An angle-dependent inverse-square term in two dimensions

(a) In polar coordinates in two dimensions, let K = −∇² + 16r² + V(θ)/r² with V = (1/20) cos 2θ − (1/5) cos 3θ (ħ²/2m = 1). Decide whether K is bounded below among states odd in θ, and if so enclose its lowest energy E₀ there.
(b) As in (a), with V = (1/5) cos 2θ − (1/5) cos 3θ.
(c) As in (a), with V = (1/2) cos 2θ − (1/5) cos 3θ.

Bounds are rounded outwards (lower ones down, upper ones up). Gaps and percentages come from the rounded numbers as printed.

(a) Let Λ be the lowest level among states odd in θ of the angular operator H = −d²/dθ² + V. The radial problem has Λ/r², so by Hardy's inequality K is bounded below in this sector if Λ > 0, and not if Λ < 0. Writing ψ = f(θ) sin θ turns H into −Δ + V on f, where Δf = f″ + 2f′ cot θ, with weight sin²θ, and V gains the constant 1. With c = cos θ ∈ [−1, 1] and the constant 1 included, V = −4c³/5 + c²/10 + 3c/5 + 19/20.

For real W(θ), integrating ‖f′ + Wf‖² by parts gives H = A†A + U, with A = d/dθ + W and U = V + div W − W², where div W = W′ + 2W cot θ. As A†A ≥ 0, Λ ≥ inf U, and a number lies under U if the difference can be written with no negative term. With W = (bc² + a) sin θ, U = b²c⁶ + (2ab − b²)c⁴ + (5b − 4/5)c³ + (a² − 2ab + 1/10)c² + (3a − 2b + 3/5)c + 19/20 − a², and inf U is largest near a = −0.0776 and b = 0.180. For W = (c²/6 − 1/12) sin θ,
  div W = 5c³/6 − 7c/12 and W² = −c⁶/36 + c⁴/18 − 5c²/144 + 1/144
  U = c⁶/36 − c⁴/18 + c³/30 + 97c²/720 + c/60 + 679/720
  U − 47/50 = (1/44)(c + 11/30)² + c²(c + 1)[(1/36)(c + 1)(1 − c)² + 1/30] + 403c²/7920 ≥ 0
so Λ ≥ 47/50 = 0.94.

Take f = 1 − c/10, so that f′ = (1/10) sin θ. Averaging over the normalized measure, ⟨cⁿ⁺²⟩/⟨cⁿ⟩ = (n + 1)/(n + 4) and odd moments vanish, so ⟨c²⟩ = 1/4 and ⟨c⁴⟩ = 1/8. Then
  norm = ⟨c²/100 − c/5 + 1⟩ = 1/400 + 1 = 401/400
  kinetic = ⟨−c²/100 + 1/100⟩ = −1/400 + 1/100 = 3/400
  potential = ⟨−c⁵/125 + 161c⁴/1000 − 407c³/500 − 21c²/2000 + 41c/100 + 19/20⟩ = 161/8000 − 21/8000 + 19/20 = 387/400
and Λ ≤ (3/400 + 387/400)/(401/400) = 390/401 < 0.973.

So K is bounded below in this sector. Its Friedrichs extension has E₀ = 8(1 + √Λ), which increases with Λ: E₀ ≥ 8(1 + √(47/50)) = 8 + 4√94/5 > 15.756 and E₀ ≤ 8(1 + √(390/401)) = 8 + 8√156390/401 < 15.890.

So 15.756 ≤ E₀ ≤ 15.890, a gap of 0.84% of E₀ itself. Numerically (uncertified) E₀ ≈ 15.8829. On the same scale the lower bound misses it by 0.80%, and the upper by 0.045%.

(b) With c = cos θ ∈ [−1, 1] and the constant 1 included, V = −4c³/5 + 2c²/5 + 3c/5 + 4/5.

With W = ac² sin θ, U = a²c⁶ − a²c⁴ + (5a − 4/5)c³ + 2c²/5 + (3/5 − 2a)c + 4/5, and inf U is largest near a = 0.209. For W = (c²/5) sin θ,
  div W = c³ − 2c/5 and W² = c⁴/25 − c⁶/25
  U = c⁶/25 − c⁴/25 + c³/5 + 2c²/5 + c/5 + 4/5
  U − 3/4 = (1/5)(c + 1/2)² + c²(c + 1)[(c + 1)[(1/25)(c − 1)² + 1/25] + 3/25] ≥ 0
so Λ ≥ 3/4 = 0.75.

Take f = 1 − c/10, so that f′ = (1/10) sin θ. Averaging over the normalized measure, ⟨cⁿ⁺²⟩/⟨cⁿ⟩ = (n + 1)/(n + 4) and odd moments vanish, so ⟨c²⟩ = 1/4 and ⟨c⁴⟩ = 1/8. Then
  norm = ⟨c²/100 − c/5 + 1⟩ = 1/400 + 1 = 401/400
  kinetic = ⟨−c²/100 + 1/100⟩ = −1/400 + 1/100 = 3/400
  potential = ⟨−c⁵/125 + 41c⁴/250 − 437c³/500 + 36c²/125 + 11c/25 + 4/5⟩ = 41/2000 + 9/125 + 4/5 = 357/400
and Λ ≤ (3/400 + 357/400)/(401/400) = 360/401 < 0.90.

So K is bounded below in this sector. Its Friedrichs extension has E₀ = 8(1 + √Λ), which increases with Λ: E₀ ≥ 8(1 + √(3/4)) = 8 + 4√3 > 14.92 and E₀ ≤ 8(1 + √(360/401)) = 8 + 48√4010/401 < 15.58.

So 14.92 ≤ E₀ ≤ 15.58, a gap of 4.2% of E₀ itself. Numerically (uncertified) E₀ ≈ 15.568. On the same scale the lower bound misses it by 4.2%, and the upper by 0.077%.

(c) With c = cos θ ∈ [−1, 1] and the constant 1 included, V = −4c³/5 + c² + 3c/5 + 1/2.

With W = (bc² + ac) sin θ, U = b²c⁶ + 2abc⁵ + (a² − b²)c⁴ + (−2ab + 5b − 4/5)c³ + (−a² + 4a + 1)c² + (3/5 − 2b)c + 1/2 − a, and inf U is largest near a = −0.138 and b = 0.221. For W = (c²/6 − c/6) sin θ,
  div W = 5c³/6 − 2c²/3 − c/3 + 1/6 and W² = −c⁶/36 + c⁵/18 − c³/18 + c²/36
  U = c⁶/36 − c⁵/18 + 4c³/45 + 11c²/36 + 4c/15 + 2/3
  U − 3/5 = (c + 1/2)²[(1/36)c²(c − 3/2)² + (1/72)(c + 6/5)² + 101/450] + (5/576)(c + 4/5)² ≥ 0
so Λ ≥ 3/5 = 0.6.

Take f = 1 − c/10, so that f′ = (1/10) sin θ. Averaging over the normalized measure, ⟨cⁿ⁺²⟩/⟨cⁿ⟩ = (n + 1)/(n + 4) and odd moments vanish, so ⟨c²⟩ = 1/4 and ⟨c⁴⟩ = 1/8. Then
  norm = ⟨c²/100 − c/5 + 1⟩ = 1/400 + 1 = 401/400
  kinetic = ⟨−c²/100 + 1/100⟩ = −1/400 + 1/100 = 3/400
  potential = ⟨−c⁵/125 + 17c⁴/100 − 497c³/500 + 177c²/200 + c/2 + 1/2⟩ = 17/800 + 177/800 + 1/2 = 297/400
and Λ ≤ (3/400 + 297/400)/(401/400) = 300/401 < 0.75.

So K is bounded below in this sector. Its Friedrichs extension has E₀ = 8(1 + √Λ), which increases with Λ: E₀ ≥ 8(1 + √(3/5)) = 8 + 8√15/5 > 14.19 and E₀ ≤ 8(1 + √(300/401)) = 8 + 80√1203/401 < 14.92.

So 14.19 ≤ E₀ ≤ 14.92, a gap of 4.9% of E₀ itself. Numerically (uncertified) E₀ ≈ 14.875. On the same scale the lower bound misses it by 4.6%, and the upper by 0.30%.